Uncertainty principles compared for a Coulomb-plus-linear potential in three dimensions

(a) A particle in three dimensions has H = −∇² + V with V = r − 2/r (ħ²/2m = 1). E₀ is its lowest energy with angular momentum ℓ = 1. Find which inequalities for the kinetic energy T bound E₀, and how well.
(b) As in (a), with V = r − 16/r.

Bounds are rounded outwards (lower ones down, upper ones up). Gaps and percentages come from the rounded numbers as printed.

(a) Writing ψ = rYf(r), with Y a spherical harmonic, makes f a radial function in 5 dimensions, with ∇²f = f″ + 4f′/r and weight r⁴.

The radial field r^q has divergence (q + 4)r^(q − 1), so Cauchy–Schwarz gives 4T⟨r^(2q)⟩ ≥ (q + 4)²⟨r^(q − 1)⟩². The power means ⟨r^k⟩^(1/k) grow with k.

Hardy, q = −1. T ≥ (9/4)⟨1/r²⟩, so H ≥ U = r − 2/r + 9/(4r²), and
  r²(U − 43/40) = r³ − 43r²/40 − 2r + 9/4 = (r − 5/4)²(r + 57/40) + 3/128 ≥ 0
gives E₀ ≥ 43/40 = 1.075.

Coulomb, q = 0. With s = 1/⟨1/r⟩, T ≥ 4/s², while ⟨r⟩ ≥ s and ⟨1/r⟩ = 1/s. So ⟨H⟩ ≥ F = s − 2/s + 4/s², and
  s²(F − 19/10) = s³ − 19s²/10 − 2s + 4 = (s − 5/3)²(s + 43/30) + 1/54 ≥ 0
gives E₀ ≥ 19/10 = 1.9.

Heisenberg, q = 1. With s = √⟨r²⟩, T ≥ 25/(4s²). But ⟨r⟩ ≤ s and ⟨1/r⟩ ≥ 1/s point the wrong way for r and −2/r, so the minimum of s − 2/s + 25/(4s²), about 2.561, is not shown to be a bound. Numerically it lies above E₀.

Sharing T. A share α holds off the attraction, as αT − 2⟨1/r⟩ ≥ −1/(4α) by q = 0, and the rest uses q = 1/2, with s = ⟨r⟩ and T ≥ 81/(16s²). The best share is near 0.40. For α = 2/5 the rest is at least F = s + 243/(80s²), and
  s²(F − 41/15) = s³ − 41s²/15 + 243/80 = (s − 9/5)²(s + 3/5) + (4/15)(s − 81/40)² ≥ 0
gives E₀ ≥ −5/8 + 41/15 = 253/120 > 2.108.

Upper bound. The mean energy of any trial state is at least E₀. The state f = e^(−a²r²/2) has ⟨rⁿ⁺²⟩/⟨rⁿ⟩ = (n + 5)/(2a²) and ⟨r⟩ = 8/(3√π·a), and kinetic energy 5a²/2. So ⟨H⟩ = 5a²/2 + 8/(3√π·a) − 8a/(3√π), which has a minimum near a = 0.787, and a = 3/4 gives E₀ ≤ 45/32 + 32/(9√π) − 2/√π = 45/32 + 14/(9√π) < 2.284.

A more flexible state does better. Take f = (1 + 4r)φ with φ = e^(−7r/4), so that f′/φ = 9/4 − 7r. Averaging over the normalized φ², ⟨rⁿ⁺¹⟩/⟨rⁿ⟩ = 2(n + 5)/7, so ⟨1/r⟩ = 7/8, ⟨r⟩ = 10/7, ⟨r²⟩ = 120/49 and ⟨r³⟩ = 240/49. Then
  norm = ⟨16r² + 8r + 1⟩ = 1920/49 + 80/7 + 1 = 2529/49
  kinetic = ⟨49r² − 63r/2 + 81/16⟩ = 120 − 45 + 81/16 = 1281/16
  potential = ⟨16r³ + 8r² − 31r − 16 − 2/r⟩ = 3840/49 + 960/49 − 310/7 − 16 − 7/4 = 7041/196
and E₀ ≤ (1281/16 + 7041/196)/(2529/49) = 30311/13488 < 2.248.

So 2.108 ≤ E₀ ≤ 2.248, a gap of 8.9% of the kinetic energy (1.57). Numerically (uncertified) E₀ ≈ 2.2382. On the same scale the lower bounds 1.075, 1.900 and 2.108 miss it by 74%, 22% and 8.3%, and the upper bounds 2.284 and 2.248 by 2.9% and 0.62%.

(b) Hardy, q = −1. T ≥ (9/4)⟨1/r²⟩, so H ≥ U = r − 16/r + 9/(4r²), and
  r²(U + 141/5) = r³ + 141r²/5 − 16r + 9/4 = (r − 1/3)²(r + 2/3) + (141/5)(r − 5/18)² ≥ 0
gives E₀ ≥ −141/5 = −28.2.

Coulomb, q = 0. With s = 1/⟨1/r⟩, T ≥ 4/s², while ⟨r⟩ ≥ s and ⟨1/r⟩ = 1/s. So ⟨H⟩ ≥ F = s − 16/s + 4/s², and
  s²(F + 125/8) = s³ + 125s²/8 − 16s + 4 = (s − 1/2)²(s + 31/2) + (9/8)(s − 1/3)² ≥ 0
gives E₀ ≥ −125/8 = −15.625.

Heisenberg, q = 1. With s = √⟨r²⟩, T ≥ 25/(4s²). But ⟨r⟩ ≤ s and ⟨1/r⟩ ≥ 1/s point the wrong way for r and −16/r, so the minimum of s − 16/s + 25/(4s²), about −9.473, is not shown to be a bound. Numerically it lies above E₀.

Sharing T. A share α holds off the attraction, as αT − 16⟨1/r⟩ ≥ −16/α by q = 0, and the rest uses q = 1/2, with s = ⟨r⟩ and T ≥ 81/(16s²). The best share is near 0.98. For α = 49/50 the rest is at least F = s + 81/(800s²), and
  s²(F − 22/25) = s³ − 22s²/25 + 81/800 = s(s − 3/5)² + (8/25)(s − 9/16)² ≥ 0
gives E₀ ≥ −800/49 + 22/25 = −18922/1225 > −15.4466.

Upper bound. The state f = e^(−ar) has ⟨rⁿ⁺¹⟩/⟨rⁿ⟩ = (n + 5)/(2a), and kinetic energy a². So ⟨H⟩ = a² + 5/(2a) − 8a, which has a minimum near a = 4.08, and a = 41/10 gives E₀ ≤ 1681/100 + 25/41 − 164/5 = −63059/4100 < −15.3802.

So −15.4466 ≤ E₀ ≤ −15.3802, a gap of 0.40% of the kinetic energy (16.6). Numerically (uncertified) E₀ ≈ −15.38198. On the same scale the lower bounds −28.2000, −15.6250 and −15.4466 miss it by 77%, 1.5% and 0.39%, and the upper by 0.011%.